One electron on the bare nuclei of C₃H₅ClO (SMILES O=CCCCl)

The 10 nuclei of C₃H₅ClO are fixed by this idealized Z-matrix, in bohr and degrees:
O1
C2 O1 2.3
C3 C2 2.85 O1 124
C4 C3 2.85 C2 111 O1 0
Cl5 C4 3.35 C3 110 C2 180
H6 C2 2.1 O1 121 C3 180
H7 C3 2.05 C2 108 O1 120
H8 C3 2.05 C2 108 O1 −120
H9 C4 2.05 C3 111 C2 −60
H10 C4 2.05 C3 111 C2 60
One nonrelativistic electron in ℝ³ has H = −½Δ − Σ Zᵢ/rᵢ in atomic units. We enclose the deepest levels of this ion, C₃H₅ClO⁴⁷⁺.

Bounds are rounded outwards (lower ones down, upper ones up). Percentages come from the printed numbers.

Near a nucleus Z, the other 9 attract by Φ + U₁ + U₂ + …, where the multipole Uₗ has the angular mean square (Mₗrˡ)²/(2l+1), so M₁ is the field. Its 1s level should be near e = −Z²/2 − Φ. Distances are shown rounded, but all sums use them unrounded.
Cl5: Φ = 8/8.54 + 6/7.68 + 6/5.09 + 6/3.35 + 1/9.28 + 2×1/5.44 + 2×1/4.45 ≈ 5.615, so e ≈ −150.115. The fields, 0.53 from C4, 0.23 from C3, 0.11 from O1, 0.10 from C2 and 5 more, combine to M₁ = 1.10; M₂ = 0.234 and M₃ = 0.055.

Cutting space into disjoint balls and their exterior, with Neumann conditions, lowers every level. For a nucleus alone in a ball of radius d, the slopes of hydrogen's regular s and p solutions at Zd give floors, in units of Z²: Cl (d = 0.9) has its first two levels above −0.501×289 and −0.126×289; O (d = 0.7) has no level under −0.503×64; C (d = 0.7) has no level under −0.522×36; H (d = 0.6) has no level under −2.557. In Cl5's ball the others attract by at most Σ Z/(distance − 0.9) ≈ 8/7.64 + 6/6.78 + 6/4.19 + 6/2.45 + 1/8.38 + 2×1/4.54 + 2×1/3.55, which rounds up to 7.0. The exterior's potential is harmonic, so it is lowest on some ball's surface. For each ball, here are that attraction, the floors under its first two levels, and the floor under the potential on its surface.
ball | others | first | second | surface
O1 | 10.0 | −42.2 | – | −21.5
C2 | 13.5 | −32.3 | – | −22.1
C3 | 13.9 | −32.7 | – | −22.5
C4 | 14.8 | −33.6 | – | −23.4
Cl5 | 7.0 | −151.8 | −43.5 | −25.9
H9 (the worst H) | 14.4 | −17.0 | – | −16.1
So at most one level lies under ρ = −43.5, set by Cl5's second level, and the ground energy is at least −151.8, against −1152 for the united atom. The balls tried give no ρ a full hartree above the 1s levels of C and O, so those aren't enclosed.

With that count, Temple's lower bound lies about σ²/(−43.5 − e) under the energy of a trial function with variance σ². A plain 1s has σ² ≈ M₁²/Z² + 9M₂²/2Z⁴ + 45M₃²/Z⁶. The factor 1 + Σ Uₗ(1/(lZ²) + r/((l+1)Z)), over l ≤ L, cancels those multipoles and gains about 9M₁²/4Z⁴ + 15M₂²/2Z⁶ + 525M₃²/8Z⁸.
Cl5: σ² ≈ 1.10²/289 + 0.234²/18560 + 0.055²/536390 ≈ 0.0042, and with every remainder bounded it is at most 0.0042, costing 0.0042/107 = 3.9×10⁻⁵. Polarizing gains 3.3×10⁻⁵ + 1.7×10⁻⁸ + 2.8×10⁻¹¹, and leaves σ² ≤ 3.2×10⁻⁶, 1.4×10⁻⁸, 7.7×10⁻⁹ for L = 1, 2, 3.

Temple's and Ritz's bounds take 0.1 s of interval arithmetic. The table has the level's enclosure without polarization, its widths before rounding as L grows, and the best enclosure.
level | near | L=0 | widths at L=1, 2, 3 | best | width/Φ
1 | Cl5 | [−150.114768, −150.114728] | 3×10⁻⁸, 1×10⁻¹⁰, 7×10⁻¹¹ | [−150.114760763, −150.114760762] | 2×10⁻⁸%

To more digits Cl5's e is in [−150.1147282, −150.1147281], so level 1 lies between 3.25×10⁻⁵ and 3.27×10⁻⁵ below it. The balls' −151.8 was 1.1% too low.